Bounds on the pair-binding energy of a ring of 7 sites in the attractive Hubbard model

The seven sites have one orbital each, and the seven bonds are 1–2–…–7 and 1–7. The Hamiltonian is H = −t Σ hᵢⱼ + U Σ nᵢ↑nᵢ↓, where hᵢⱼ = Σσ (c†ᵢσ cⱼσ + h.c.) hops along a bond. Here t = −1 and U = −6, so energies are in units of |t|.

E(N) is the lowest energy of this finite lattice model with N electrons and any spin. We bound Δ = E(10) + E(8) − 2E(9).

Bounds are rounded outwards (lower ones down, upper ones up). Differences and percentages come from the printed numbers.

The one-electron levels are −1.802 (twice), −0.445 (twice), 1.247 (twice) and 2, so nine free electrons leave an open shell, with one in the two orbitals at 1.247.

energy | N = 8 | N = 9 | N = 10 | second difference
free electrons | −8.988 | −7.741 | −6.494 | 0.000
least interaction energy | −24 | −24 | −30 | −6
best determinant found (upper bounds) | −25.972 | −26.956 | −31.351 | −3.411
Lanczos vector (upper bounds) | −26.939 | −27.976 | −32.252 | −3.239

The Lanczos vectors have spins 0, 1/2 and 0. To prove Δ < 0, a lower bound on E(9) must exceed the mean of its neighbours' upper bounds, −29.5955. For each N we minimize ⟨H⟩ over moments for which ⟨A†B⟩ is a positive semidefinite matrix and ⟨A†(Σnᵢ − N)⟩ = 0, averaging over the 14 permutations of the sites that preserve H, and verify the dual solution in interval arithmetic. For N = 9 every multiplet has a member with total Sᶻ = ½, so that is fixed too. At odd N, operators that lead to an impossible sector are set to annihilate the state. Rung 0 draws A and B from 1, cᵢσ, nᵢ, nᵢ↑nᵢ↓, cᵢ↑cᵢ↓ and the spins Sᵢ, and each later rung adds a family, all together with adjoints, spin-rotated images and i ↔ j.

rung | added | most moments | seconds | E(8) ≥ | E(9) ≥ | E(10) ≥ | Δ ≥ | Δ ≤
0 | – | 33 | 0.08 | −32.988 | −31.741 | −36.494 | −13.530 | 4.291
1 | nᵢ↓cᵢ↑ on the 7 sites | 45 | 0.09 | −27.529 | −29.124 | −32.736 | −4.313 | −0.943
2 | c†ⱼ↓cᵢ↑cᵢ↓ on the 7 bonds | 82 | 0.1 | −27.456 | −28.875 | −32.676 | −4.180 | −1.441
3 | nᵢcⱼ↑ on the 7 bonds | 135 | 0.2 | −27.188 | −28.433 | −32.376 | −3.612 | −2.325
4 | c†ᵢσ cⱼσ′ and cᵢσ cⱼσ′ on the 7 bonds | 190 | 0.3 | −27.183 | −28.432 | −32.376 | −3.607 | −2.327
5 | c†ₖ↓cᵢ↑cᵢ↓ on the 7 pairs i, k two bonds apart | 253 | 0.4 | −27.116 | −28.378 | −32.326 | −3.490 | −2.435
6 | nᵢcₖ↑ on the 7 pairs i, k two bonds apart | 316 | 0.7 | −27.085 | −28.322 | −32.299 | −3.432 | −2.547
7 | Sᶻᵢcⱼ↑ + S⁻ᵢcⱼ↓ on the 7 bonds | 412 | 1.3 | −27.044 | −28.217 | −32.283 | −3.375 | −2.757
8 | the spin-½ parts of c†cc, one factor per site, on the 7 connected triples | 746 | 4.3 | −26.993 | −28.153 | −32.271 | −3.312 | −2.885

Rung 1 is the first to prove Δ < 0, so no chemical potential makes N = 9 the ground state. Moving one electron between two separate copies that hold 9 each lowers their total energy by 2.885 to 3.312. Rung 7 shows that the determinants' −3.411 is too low. The last brackets on the three energies are 0.054, 0.177 and 0.019 wide, which makes that on Δ 0.427 wide, or 13% of the trial states' |Δ|.

Rung 8 gives these bounds when it is told less about the sector. With only the mean number fixed, it admits an equal mixture of 8 and 10 electrons, so no list of operators could prove Δ < 0.

rung 8 with | E(8) ≥ | E(9) ≥ | E(10) ≥ | Δ ≥ | Δ ≤
no condition on Sᶻ | −26.993 | −29.688 | −32.271 | −3.312 | 0.185
only ⟨Σnᵢ⟩ = N | −26.993 | −29.688 | −32.271 | −3.312 | 0.185

These are some of the last rung's uncertified moments, with the symmetry-averaged trial states' in brackets.

moment | N = 8 | N = 9 | N = 10
⟨n₁⟩ | 1.143 (1.143) | 1.286 (1.286) | 1.429 (1.429)
Σ⟨nᵢ↑nᵢ↓⟩ | 3.578 (3.582) | 3.748 (3.732) | 4.691 (4.694)

Around other electron numbers, rung 8 gives:

N | E(N) ≥ | E(N) ≤ | Δ ≥ | trial Δ | Δ ≤
5 | −16.117 | −15.886 | – | – | –
6 | −20.947 | −20.893 | 3.115 | 3.594 | 3.702
7 | −22.554 | −22.306 | −3.328 | −3.220 | −2.724
8 | −26.993 | −26.939 | 3.171 | 3.596 | 3.704
9 | −28.153 | −27.976 | −3.312 | −3.239 | −2.885
10 | −32.271 | −32.252 | 3.234 | 3.575 | 3.613
11 | −33.117 | −32.953 | −3.579 | −3.559 | −3.231
12 | −37.214 | −37.213 | – | – | –